Quantum Max Cut on a graph with 7 vertices and 13 edges

On 7 qubits, hᵢⱼ = (1 − SWAPᵢⱼ)/2 projects on a singlet. Bound the top eigenvalue λ of Σ hᵢⱼ over the 13 edges 1–2, 1–4, 2–3, 2–5, 2–6, 2–7, 3–4, 3–6, 4–5, 4–6, 4–7, 5–6, 6–7.

Bounds are rounded outwards (lower ones down, upper ones up). Percentages come from the printed bounds, and the share of λ that the matching achieves is rounded down.

Any state's score bounds λ from below. A maximum cut, {1,3,5,7} | {2,4,6}, misses 2–6, 4–6, and scores 11/2 as a product state. Singlets on the matching 2–7, 3–6, 4–5 leave 1/4 on the other edges, and score 3 + 10/4 = 5.5.

From above, a star of d edges has Σh ≤ (d+1)/2, so the positive parts of 2⟨h⟩ − 1 form a fractional matching. Its dual, yᵢ + yⱼ ≥ 1 with y = 1 on {2,4,6} (0 elsewhere), gives λ ≤ (13 + 3)/2 = 8.

Squares of Hermitian operators are nonnegative, and expand by h² = h and {hᵢⱼ, hᵢₖ} = (hᵢⱼ + hᵢₖ − hⱼₖ)/2. Images are under the 12 symmetries generated by (5 7), (3 5) and (2 4).
  (6 − 3h₁₂ − 2(h₂₃ + h₂₅ + h₂₇) − h₂₆)² = 36 − 16.5h₁₂ − 12(h₂₃ + h₂₅ + h₂₇) − 6.5h₂₆ − 3(h₁₃ + h₁₅ + h₁₇) − 1.5h₁₆ − 2(h₃₅ + h₃₇ + h₅₇) − (h₃₆ + h₅₆ + h₆₇), weight 3, 2 images
  (8 − 4h₁₂ − 3(h₂₃ + h₂₅ + h₂₇) − h₂₆)² = 64 − 28h₁₂ − 22.5(h₂₃ + h₂₅ + h₂₇) − 8.5h₂₆ − 6(h₁₃ + h₁₅ + h₁₇) − 2h₁₆ − 4.5(h₃₅ + h₃₇ + h₅₇) − 1.5(h₃₆ + h₅₆ + h₆₇), weight 4, 2 images
  (6 − 2(h₂₆ + h₄₆) − 3(h₃₆ + h₅₆ + h₆₇))² = 36 − 9(h₂₆ + h₄₆) − 12(h₃₆ + h₅₆ + h₆₇) − 3(h₂₃ + h₂₅ + h₂₇ + h₃₄ + h₄₅ + h₄₇) − 2h₂₄ − 4.5(h₃₅ + h₃₇ + h₅₇), weight 12
The weighted sum is ≥ 0, with constant 2×3×36 + 2×4×64 + 12×36 = 1160. Dropping non-edges, each coefficient of −h should reach 162:
  1–2, 1–4: 3×16.5 + 4×28 = 161.5, short by 0.5 each
  2–3, 2–5, 2–7, 3–4, 4–5, 4–7: 3×12 + 4×22.5 + 12×3 = 162
  2–6, 4–6: 3×6.5 + 4×8.5 + 12×9 = 161.5, short by 0.5 each
  3–6, 5–6, 6–7: 2×3×1 + 2×4×1.5 + 12×12 = 162
Since h ≤ 1, λ ≤ (1160 + 2)/162 < 7.1729.

Diagonalization certifies 6.99999 ≤ λ ≤ 7.00001. Measured from the lower end, the stars are 14% off and these squares 2.5%. At level k of a hierarchy, a semidefinite program finds the best sum of squares of degree-k polynomials in Paulis or swaps:
  Pauli level 1 (8 moments): λ ≤ 10.0001, 43% off
  swap level 1 (28 moments): λ ≤ 7.00001, <0.001% off
  Pauli level 2 (28 moments): λ ≤ 7.00001, <0.001% off
  swap level 2 (44 moments, 0.2 s): λ ≤ 7.00001, <0.001% off

Total spin 7/2 scores 0. For each lower total spin S, the top eigenvalue, and its bound from swap level 1 with ⟨hS²⟩ = S(S+1)⟨h⟩ imposed:
  S = 5/2, irrep [6,1], dimension 7 − 1 = 6: 3.5; bound 3.501
  S = 3/2, irrep [5,2], dimension 21 − 7 = 14: 6; bound 6.001
  S = 1/2, irrep [4,3], dimension 35 − 21 = 14: 7; bound 7.001
Only S = 1/2 has a bound reaching λ.

By the printed squares alone, the matching achieves 5.5/7.1729 ≥ 76.6% of λ.